The quadrupole polarizability of a well with a hard wall, in three dimensions

One particle moves in the 3D continuum with H = −½∇² + V and V = 4r²/(1 − r²)² − 6/(1 − r²) for r < 1, with a hard wall at r = 1. The positive function ψ = (1 − r²)² solves Hψ = Eψ with E = 0, and so is the ground state. For W = r² P₂(cos θ), bound α = 2⟨Wψ|(H − E)⁻¹|Wψ⟩/⟨ψ|ψ⟩ from both sides, using only averages in ψ. Bounds are rounded outwards. Widths are taken from the printed bounds; other table entries, intermediate steps and diagnostics use unrounded values.

As an exception, percentages come from the printed numbers.

The density ψ² has ⟨r²⟩ = 3/13, ⟨r⁴⟩ = 1/13 and ⟨r⁶⟩ = 7/221. With u = rψ′/ψ, ⟨u²r²⟩ = 35/13, ⟨u²r⁴⟩ = 21/13 and ⟨u²r⁶⟩ = 231/221, and by parts ⟨2urᵏ⟩ = −(k + 3)⟨rᵏ⟩. The angular factor Y = P₂(cos θ) has mean square 1/5, and −r²∇²Y = 6Y.

For a trial response Fψ, the energy above E is ½⟨|∇F|²⟩, so Hylleraas's principle reads α ≥ ⟨4FW − |∇F|²⟩. With F = f(r)Y this is (1/5)⟨4fr² − f′² − 6f²/r²⟩. The best multiple of r² gives Kirkwood's α ≥ (1/5)×(2/13)²/(30/13) = 2/975 ≈ 0.002051. Adding r⁴ gives the matrix [30/13, 14/13; 14/13, 154/221] and source v = (2/13, 14/221), so f = 2r²/23 − r⁴/23 and α ≥ (1/5)×(54/5083) = 54/25415 ≈ 0.0021247.

From above, take any flow J that carries the induced charge, −∇·(ψ²J) = 2ψ²W. Then ⟨4FW − |∇F|²⟩ = ⟨|J|² − |J − ∇F|²⟩, so α ≤ ⟨|J|²⟩ (Thomson's principle), with no need for a gap. For J = aY r̂ + br∇Y, any a(r) fixes 6b = 2r³ + ra′ + (2 + 2u)a, and α ≤ (1/5)⟨a² + 6b²⟩. A purely angular flow gives α ≤ (2/15)⟨r⁶⟩ = 14/3315 ≈ 0.004224. For a = cr, the bound is (1/30)[28/221 − 2×(8/13)c + Bc²], with B = 4×(35/13) − 15×(3/13) = 95/13. At c = 8/95 it is α ≤ 262/104975 ≈ 0.002496. Two terms have B = [95/13, 49/13; 49/13, 511/221] and the source 4v, so a = 4r/23 − 4r³/23 and α ≤ 54/25415 ≈ 0.0021248.

With n terms on each side (powers 2, 4, 6, 8, … in f, and one lower in a):
n | ms | α ≥ | α ≤ | width/α
1 | 0.5 | 0.00205 | 0.00250 | 21%
2 | 1 | 54/25415 | 54/25415 | 0

The bounds meet, so J = ∇F and α is exact. Kirkwood's value, 2/975, is 3.5% too low. Read backwards with the last row, Unsöld's α ≤ 2⟨W²⟩/Δ limits the gap Δ from E to this channel's spectrum to at most 14.49.